An exciton on an ionized acceptor in a trap: a lower bound from the local energy, built term by term

Particles 1 and 2 move with masses 1 and 1 and charges −1 and 1, around a fixed particle 3 of charge −1. The distances of 1 and 2 from 3 are a and b, and from each other u. Throughout, ∇² stands for Σ∇ᵢ²/mᵢ and ∇f·∇g for Σ∇ᵢf·∇ᵢg/mᵢ, summed over the moving particles. Harmonic traps of frequencies 0.4 and 1 pull 1 and 2 towards 3. E is the ground-state energy. In units with ħ = 1, in which the Coulomb energy of unit charges at unit distance is 1,
  H = −∇²/2 + V, with V = 1/a − 1/b − 1/u + 2a²/25 + b²/2.
A large variational calculation gives E ≈ 0.80937 (computed). The task is to prove a lower bound without a basis set.

The configurations are |a − b| ≤ u ≤ a + b. The cosines of the triangle's angles at 1, 2 and 3 are c₁ = (a² + u² − b²)/(2au), c₂ = (b² + u² − a²)/(2bu) and c = (a² + b² − u²)/(2ab). The lowest state is unique and has no nodes, so it is a function of a, b and u. With Δ = ∇²,
  |∇a|² = 1, |∇b|² = 1, |∇u|² = 2, ∇a·∇b = 0, ∇a·∇u = c₁, ∇b·∇u = c₂, Δa = 2/a, Δb = 2/b, Δu = 4/u.

The local energy of φ = exp(−S) is
  W = Hφ/φ = V + ΔS/2 − |∇S|²/2.
For any state ψ of this form, integration by parts gives ⟨ψ|H − W|ψ⟩ = ∫|∇ψ − ψ∇φ/φ|²/2 ≥ 0, so E ≥ inf W (Barta's inequality). Here S must be finite inside the region. It may have cusps, but no kink across a surface, which would add a delta function to W. W is concave in the coefficients of S, so optimizing them is a convex problem with one constraint for each configuration, and only a few constraints are active. Adding a multiple of f to S changes W at the rate Δf/2 − ∇S·∇f. It can raise the best bound by at most its coefficient times the sum of these rates, weighted by the active constraints' Lagrange multipliers. Limits are for ε → 0⁺. Where W diverges, the constraint is that its leading coefficient is not negative, and the rates are those of that coefficient. The rates use the printed coefficients. Multipliers and optimized values are only computed. The multipliers add up to 1, apart from those where W diverges, and negligible ones are left out. “Proved” means that W ≥ the bound, with its denominators cleared, was verified rigorously for all configurations by Bernstein subdivision. Proved bounds are rounded down, and the gaps and their percentages come from the bounds and E as printed.

Start with S = αa + βb + γu + δa² + ηb², for which
  W = (α + 1)/a + (β − 1)/b + (2γ − 1)/u − γ² + 3δ + 3η + 2a²/25 + b²/2 − (α + 2δa)²/2 − (β + 2ηb)²/2 − γc₁(α + 2δa) − γc₂(β + 2ηb).
With η = 0.2, δ = 0.2, γ = 0.5, β = 1 and α = −0.6, E ≥ 0.1 is proved, which leaves a gap of 0.71 to the computed E.
At the optimum, the active constraints are:
  (1) a = 2.37, b = 0.78, u = 3.15 (in line on opposite sides of 3): multiplier 0.83
  (2) a = 0.83, b = 0.99, u = 0.16 (in line on the same side of 3): multiplier 0.17
  (3) a = 1 + ε, b = ε, u = 1 (particle 2 at 3, in line on the same side of 3): εW → β − 1, multiplier 0.6

Each new term comes from a scan of simple ones, with constants sized from the variational wave function. Every candidate in turn is added, with all the coefficients roughly optimized, and one is picked by how much of the gap it closes, with a penalty for a long Δf. The other candidates shown are sampled afterwards, favouring those that gain, but leaving out any that beat it or nearly tie. Pairs of the candidates shown are tried too, though some may be skipped. A pair is kept only if it looks clearly better than those tried that include the term picked and have no tiny coefficient. The search also tries dropping a term that it added earlier, or changing any constant in it. These tries are reported only when they are adopted.

Round 1. About 170 candidates are tried for a term ζf, including these:
  f = (b − u)/(3 + b + u), Δf = 2/(b(3 + b + u)) − 4/(u(3 + b + u)) − 2(b − u)/(b(3 + b + u)²) − 4(b − u)/(u(3 + b + u)²) + 2/(3 + b + u)² + 2(3 + 2c₂)(b − u)/(3 + b + u)³.
  f = ln(20 + b² + u²), Δf = 2(180 + 2a² + 5b² + 3u²)/(20 + b² + u²)².
  f = 1/(3 + a + b), Δf = −2/(a(3 + a + b)²) − 2/(b(3 + a + b)²) + 4/(3 + a + b)³.
  f = u²/(5 + u), Δf = 12/(5 + u) − 12u/(5 + u)² + 4u²/(5 + u)³.
  f = u(a − b)/(3 + a + b), Δf = 4(a − b)/(u(3 + a + b)) + 2(c₁ − c₂)/(3 + a + b) + 2u/(a(3 + a + b)) − 2u/(b(3 + a + b)) − 2(a − b)(c₁ + c₂)/(3 + a + b)² − 2u(a − b)/(a(3 + a + b)²) − 2u(a − b)/(b(3 + a + b)²) + 4u(a − b)/(3 + a + b)³.
With all the coefficients optimized again:
  f | rates at (1), (2), (3) | weighted sum | best ζ | bound
  (b − u)/(3 + b + u) | 0.075, −2.9, 0.31 | −0.24 | no gain (meaning under about 1% of what is left to gain)
  ln(20 + b² + u²) | −0.40, 0.20, 0 | −0.30 | −2.3 | 0.57
  1/(3 + a + b) | 0.034, −0.029, −0.063 | −0.015 | no gain
  u²/(5 + u) | −1.2, 0.96, 0 | −0.83 | −0.95 | 0.55
  u(a − b)/(3 + a + b) | −0.38, −0.65, −0.31 | −0.61 | −0.11 | 0.15
Keep ln(20 + b² + u²), so that S = αa + βb + γu + δa² + ηb² + ζ ln(20 + b² + u²).
With ζ = −2.4, η = 0.37, δ = 0.186, γ = 0.57, β = 1 and α = −0.05, E ≥ 0.56 is proved, which leaves a gap of 0.25.
At the optimum, the active constraints are:
  (1) a = 1.73, b = 0.77, u = 1.84 (86° apart as seen from 3): multiplier 0.58
  (2) a = 1.5, b = 0.3, u = 1.8 (in line on opposite sides of 3): multiplier 0.23
  (3) a = 1.22, b = 1.6, u = 0.38 (in line on the same side of 3): multiplier 0.18
  (4) a = 11, b = 2.1, u = 13.1 (in line on opposite sides of 3): multiplier 0.01

Round 2. About 160 candidates are tried for a term κf, including these:
  f = ab/(1 + a + b), Δf = 2a/(b(1 + a + b)) + 2b/(a(1 + a + b)) − 4a/(1 + a + b)² − 4b/(1 + a + b)² + 4ab/(1 + a + b)³.
  f = (u − a)³/(0.3 + b)², Δf = −6(u − a)²/(a(0.3 + b)²) + 12(u − a)²/(u(0.3 + b)²) + 6(3 − 2c₁)(u − a)/(0.3 + b)² − 4(u − a)³/(b(0.3 + b)³) − 12c₂(u − a)²/(0.3 + b)³ + 6(u − a)³/(0.3 + b)⁴.
  f = au, Δf = 4a/u + 2u/a + 2c₁.
  f = (b − u)²/(10 + b + u), Δf = 4(b − u)/(b(10 + b + u)) − 8(b − u)/(u(10 + b + u)) + 2(3 − 2c₂)/(10 + b + u) − 2(b − u)²/(b(10 + b + u)²) − 4(b − u)²/(u(10 + b + u)²) + 4(b − u)/(10 + b + u)² + 2(3 + 2c₂)(b − u)²/(10 + b + u)³.
  f = (u − a)/(3 + b), Δf = −2/(a(3 + b)) + 4/(u(3 + b)) − 2(u − a)/(b(3 + b)²) − 2c₂/(3 + b)² + 2(u − a)/(3 + b)³.
  f = bu/(a + b + u), Δf = −(a⁴ − 4a²b² + 2a²bu − 3a²u² − 4ab³ − 2au³ − b⁴ + 2b³u + b²u²)/(abu(a + b + u)²).
With all the coefficients optimized again:
  f | rates at (1), (2), (3), (4) | weighted sum | best κ | bound
  ab/(1 + a + b) | −0.236, 0.753, −0.183, −1.70 | −0.014 | no gain
  (u − a)³/(0.3 + b)² | 0.32, −0.55, −3.4, −3.1 | −0.58 | −0.020 | 0.576
  au | −0.059, −0.51, 2.8, −130 | −0.95 | no gain
  (b − u)²/(10 + b + u) | 0.15, −0.67, −0.83, −2.2 | −0.24 | −0.17 | 0.582
  (u − a)/(3 + b) | −0.061, −0.42, 0.30, −0.37 | −0.082 | −0.77 | 0.605
  bu/(a + b + u) | −0.16, 0.87, 1.1, −1.2 | 0.29 | 0.42 | 0.669
Keep bu/(a + b + u), so that S = αa + βb + γu + δa² + ηb² + ζ ln(20 + b² + u²) + κbu/(a + b + u).
With κ = 0.42, ζ = −1.2, η = 0.36, δ = 0.194, γ = 0.34, β = 0.8 and α = −0.14, E ≥ 0.665 is proved, which leaves a gap of 0.14.
At the optimum, the active constraints are:
  (1) a = 1.73, b = 0.86, u = 1.87 (85° apart as seen from 3): multiplier 0.93
  (2) a = 1.18, b = 1.59, u = 0.41 (in line on the same side of 3): multiplier 0.06
  (3) a = 9.4, b = 1.9, u = 11.3 (in line on opposite sides of 3): multiplier 0.01
  (4) a = 1 + ε, b = ε, u = 1 (particle 2 at 3, in line on the same side of 3): εW → β + κ/2 − 1, multiplier 0.28
  (5) a = 1.66ε, b = 0.66ε, u = ε (both at 3, in line on the same side of 3): the coefficient of 1/ε in W, multiplier 0.13

Round 3. About 160 candidates are tried for a term νf, including these:
  f = (u − a)³/(0.3 + b)².
  f = (b − u)²/(3 + b + u), Δf = 4(b − u)/(b(3 + b + u)) − 8(b − u)/(u(3 + b + u)) + 2(3 − 2c₂)/(3 + b + u) − 2(b − u)²/(b(3 + b + u)²) − 4(b − u)²/(u(3 + b + u)²) + 4(b − u)/(3 + b + u)² + 2(3 + 2c₂)(b − u)²/(3 + b + u)³.
  f = (a − b)²/(5 + u)², Δf = 4(a − b)/(a(5 + u)²) − 4(a − b)/(b(5 + u)²) + 4/(5 + u)² − 8(a − b)²/(u(5 + u)³) + 8(a − b)(c₂ − c₁)/(5 + u)³ + 12(a − b)²/(5 + u)⁴.
  f = u(a − b)/(3 + a + b).
  f = 1/(1 + b + u), Δf = −2/(b(1 + b + u)²) − 4/(u(1 + b + u)²) + 2(3 + 2c₂)/(1 + b + u)³.
One more from the sample is left out, because its weighted sum of rates is unreliable.
With all the coefficients optimized again:
  f | rates at (1), (2), (3), (4), (5) | weighted sum | best ν | bound
  (u − a)³/(0.3 + b)² | 0.35, −3.4, −2.9, 0, 0 | 0.093 | no gain
  (b − u)²/(3 + b + u) | 0.39, −1.6, −1.9, −0.56, 0 | 0.091 | no gain
  (a − b)²/(5 + u)² | 0.051, −0.032, 0.079, −0.056, 0 | 0.031 | 0.95 | 0.679
  u(a − b)/(3 + a + b) | 0.142, −0.331, −2.11, −0.313, 0 | 0.0035 | no gain
  1/(1 + b + u) | 0.13, 0.10, 0.041, −0.25, −3.5 | −0.40 | −0.19 | 0.691
Keep 1/(1 + b + u), so that S = αa + βb + γu + δa² + ηb² + ζ ln(20 + b² + u²) + κbu/(a + b + u) + ν/(1 + b + u).
With ν = −0.2, κ = 0.64, ζ = −0.7, η = 0.365, δ = 0.198, γ = 0.21, β = 0.682 and α = −0.14, E ≥ 0.687 is proved, which leaves a gap of 0.12.
At the optimum, the active constraints are:
  (1) a = 1.58, b = 0.84, u = 1.58 (75° apart as seen from 3): multiplier 0.712
  (2) a = 2.3, b = 1.2, u = 3.5 (in line on opposite sides of 3): multiplier 0.17
  (3) a = 0.87, b = 0.37, u = 0.5 (in line on the same side of 3): multiplier 0.07
  (4) a = 1.14, b = 1.58, u = 0.44 (in line on the same side of 3): multiplier 0.04
  (5) a = 12, b = 1.7, u = 13.7 (in line on opposite sides of 3): multiplier 0.008
  (6) a = 100 + ε, b = ε, u = 100 (particle 2 at 3, in line on the same side of 3): εW → β + κ/2 − ν/10201 − 1, multiplier 0.37

Round 4. About 160 candidates are tried for a term τf, including these:
  f = 1/(1 + a + b), Δf = −2/(a(1 + a + b)²) − 2/(b(1 + a + b)²) + 4/(1 + a + b)³.
  f = ln(30 + a² + b² + u²), Δf = 4(180 + 5a² + 5b² + 2u²)/(30 + a² + b² + u²)².
  f = u²/(20 + a + b + u), Δf = 12/(20 + a + b + u) − 2u²/(a(20 + a + b + u)²) − 2u²/(b(20 + a + b + u)²) − 4u(3 + c₁ + c₂)/(20 + a + b + u)² + 4u²(2 + c₁ + c₂)/(20 + a + b + u)³.
  f = u²/(5 + a + b + u), Δf = 12/(5 + a + b + u) − 2u²/(a(5 + a + b + u)²) − 2u²/(b(5 + a + b + u)²) − 4u(3 + c₁ + c₂)/(5 + a + b + u)² + 4u²(2 + c₁ + c₂)/(5 + a + b + u)³.
With all the coefficients optimized again:
  f | rates at (1), (2), (3), (4), (5), (6) | weighted sum | best τ | bound
  1/(1 + a + b) | 0.077, 0.095, −0.33, 0.079, 0.030, −0.000098 | 0.051 | 0.37 | 0.703
  ln(30 + a² + b² + u²) | 0.085, −0.37, 0.34, 0.082, −0.85, 0 | 0.018 | 2.1 | 0.717
  u²/(20 + a + b + u) | 0.079, −0.46, 0.28, 0.16, −2.9, −0.21 | −0.097 | −0.21 | 0.696
  u²/(5 + a + b + u) | 0.16, −0.93, 0.86, 0.44, −3.5, −0.24 | −0.083 | −0.25 | 0.699
Keep ln(30 + a² + b² + u²), so that S = αa + βb + γu + δa² + ηb² + ζ ln(20 + b² + u²) + κbu/(a + b + u) + ν/(1 + b + u) + τ ln(30 + a² + b² + u²).
With τ = 2.1, ν = −0.17, κ = 0.6, ζ = −2.3, η = 0.356, δ = 0.2, γ = 0.266, β = 0.7 and α = −0.376, E ≥ 0.715 is proved, which leaves a gap of 0.094.

So far, S = −0.376a + 0.7b + 0.266u + 0.2a² + 0.356b² − 2.3 ln(20 + b² + u²) + 0.6bu/(a + b + u) − 0.17/(1 + b + u) + 2.1 ln(30 + a² + b² + u²)
gives E ≥ 0.715. The gap is 13% of the first one. Optimized, all the terms give 0.717, and leaving out one that was added earlier would give:
  without ln(20 + b² + u²): 0.675
  without bu/(a + b + u): 0.613
  without 1/(1 + b + u): 0.693

The search went further. Those steps are left out, as each gained little or was not proved, but they did lead to a better bound. The best one proved is E ≥ 0.726, which leaves a gap of 0.083, and comes from
  S = −0.35a + 0.71b + 0.188u + 0.2a² + 0.358b² − 2.1 ln(20 + b² + u²) + 0.65bu/(a + b + u) − 0.1/(1 + b + u) + 2 ln(30 + a² + b² + u²) + 0.2u/(1 + a + b).